Lehmann's bounds on two ¹A′ levels of BLiH⁷⁺ (isosceles triangle with apex angle 90°, R = 0.8 bohr)

Two electrons move in the continuum around fixed nuclei: Li and H are each a distance R from B, at an angle of 90°, where R = 0.8. In atomic units Ĥ = h₁ + h₂ + 1/r₁₂, with h = −∇²/2 − 3/r_Li − 5/r_B − 1/r_H. Energies omit the nuclear repulsion, 5/0.8 + 15/0.8 + 3/1.1314 ≈ 27.652. The point group is Cs, with Li at (0.54, 0, 0), B at (−0.25, −0.13, 0) and H at (−0.38, 0.66, 0). In the sector ¹A′ (totally symmetric), the levels are E₀ ≤ E₁ ≤ …, with each multiplet counted once. Enclose the lowest few together.

Energy bounds are rounded outwards (lower ones and ρ down, upper ones up), and certified gaps are rounded up. The height above E₀ and its percentage come from the printed bounds.

The states of h below −3.06 are counted by the eigenvalues above 1 of its Birman–Schwinger kernel. Expanding that in 1518 Sturmians, with a bound on the rest, shows that eigenvalue number 15 is at most 0.96, so there are only 14: 10×a′ + 4×a″. Gaussian orbitals |i⟩ approximate those, and 6×a′ + 3×a″ more allow for correlation. Bounds on their residuals prove h ≥ Σ eᵢ|i⟩⟨i| − 3.06(1 − P), where P projects on all 23. These are the main ones used below, with their radius about the centre of charge, their mean inverse distance from each kind of centre (which shows where they sit) and their e:

orbital | √⟨r²⟩ | ⟨1/r_Li⟩ | ⟨1/r_B⟩ | ⟨1/r_H⟩ | e
1a′ | 0.427 | 1.36 | 4.89 | 1.26 | −17.625
2a′ | 0.676 | 3.24 | 1.63 | 0.94 | −10.882
3a′ | 0.843 | 1.11 | 1.50 | 1.84 | −7.749
4a′ | 1.1 | 0.86 | 1.45 | 0.92 | −6.254
5a′ | 1.1 | 1.33 | 1.25 | 0.96 | −5.100
6a′ | 1.3 | 1.08 | 0.90 | 0.97 | −4.655
7a′ | 1.5 | 1.04 | 0.88 | 0.68 | −4.423

Without repulsion a configuration has its bare energy, the sum of its e. A state with an electron outside P is only known to lie above −17.625 − 3.06 = −20.685, a ceiling on every bound from these orbitals. Bazley's projection restores part of the repulsion: by Cauchy–Schwarz, 1/r₁₂ is at least the operator that is (Q r₁₂ Q)⁻¹ on a set Q of configurations and 0 elsewhere, so that replacement lowers every level.

Alone in Q, a configuration is lifted by 1/⟨r₁₂⟩, which is less than its true ⟨1/r₁₂⟩, while the others stay at their bare energies. The lowest few are:

sector | configuration | bare | ⟨r₁₂⟩ | bare + 1/⟨r₁₂⟩ | ⟨1/r₁₂⟩
¹A′ | (1a′)² | −17.625 − 17.625 = −35.250 | 0.4502 | −33.03 | 3.05
¹A′ | 1a′ 2a′ | −17.625 − 10.882 = −28.507 | 0.7934 | −27.25 | 1.69
¹A′ | 1a′ 3a′ | −17.625 − 7.749 = −25.374 | 0.8324 | −24.17 | 1.56
¹A′ | 1a′ 4a′ | −17.625 − 6.254 = −23.879 | 1.010 | −22.89 | 1.38
¹A′ | 1a′ 5a′ | −17.625 − 5.100 = −22.725 | 1.059 | −21.78 | 1.26
¹A′ | 1a′ 6a′ | −17.625 − 4.655 = −22.280 | 1.380 | −21.56 | 0.911
¹A′ | 1a′ 7a′ | −17.625 − 4.423 = −22.048 | 1.479 | −21.37 | 0.871

That projection supplies a ρ ≤ Eₙ. Take the lowest n Ritz functions ψ of K correlated Gaussians, with upper bounds λ and residuals r = (Ĥ − λ)ψ. If their matrix of (Ĥ − x)(Ĥ − ρ) has k negative eigenvalues, then at least k levels lie between x and ρ, so Eₙ₋ₖ > x. That is Lehmann's bound. Even with half its kinetic energy, h is certified to stay above −32. So with T the electrons' kinetic energy and any s > 0, Ĥ + c ≥ (T + s)/2 for c = 64 + s/2. Dividing the product by Ĥ + c gives a weighted bound, in which (ρ + c)μ takes the place of ‖r‖² when x is near λ, for a certified μ ≥ 2⟨r|(T + s)⁻¹|r⟩. For comparison, "one by one" estimates the gap from applying that to single functions from the top down, each taking as its ρ the better of the result for the level above and Bazley's bound on it.

¹A′ has 16·17/2 (a′⊗a′) + 7·8/2 (a″⊗a″) = 164 configurations. With Q made from the lowest orbitals:

orbitals | size of Q | E₀ ≥ | E₁ ≥ | E₂ ≥
1 | 1 | −33.029 | −28.507 | −25.374
2 | 3 | −32.965 | −27.172 | −25.374
3 | 6 | −32.951 | −27.170 | −24.163
4 | 7 | −32.946 | −27.169 | −24.163
6 | 16 | −32.892 | −27.142 | −24.159
9 | 31 | −32.879 | −27.106 | −24.146
14 | 65 | −32.861 | −27.104 | −24.097
18 | 106 | −32.829 | −27.052 | −24.077
23 | 164 | −32.627 | −26.962 | −23.974

Take n = 2, ρ = −23.974, s = 20 and c = 74. In brackets is each Ritz value's gap to its weighted lower bound, with both rounded outwards:

K | λ₀ | λ₁ | seconds
8 | −32.185 (2.079) | −26.609 (6.415) | 0.3
16 | −32.327 (0.478) | −26.794 (1.708) | 0.6
32 | −32.358 (0.084) | −26.837 (0.469) | 1.3
64 | −32.363 (0.014) | −26.849 (0.063) | 3.8
128 | −32.3642 (0.0018) | −26.8508 (0.0078) | 14
256 | −32.36438 (0.00019) | −26.8509 (0.0012) | 45

At K = 256, the certified gaps compare with the estimates from the matrix's diagonal alone:

level | ‖r‖²/(ρ − λ) | unweighted gap | μ(ρ + c)/(ρ − λ) | weighted gap | one by one
E₀ | 4.32/8.39038 ≈ 0.51 | 0.53 | 3.08×10⁻⁵·50.026/8.39038 ≈ 0.00018 | 0.00019 | 0.00026
E₁ | 3.64/2.8769 ≈ 1.3 | 1.3 | 6.07×10⁻⁵·50.026/2.8769 ≈ 0.0011 | 0.0012 | 0.0011

level | leading configurations (uncertified) | best enclosure | height above E₀
E₀ | (1a′)² 98% | [−32.36457, −32.36438] | —
E₁ | 1a′ 2a′ 98% | [−26.8521, −26.8509] | [5.51228, 5.51367] (±0.013%)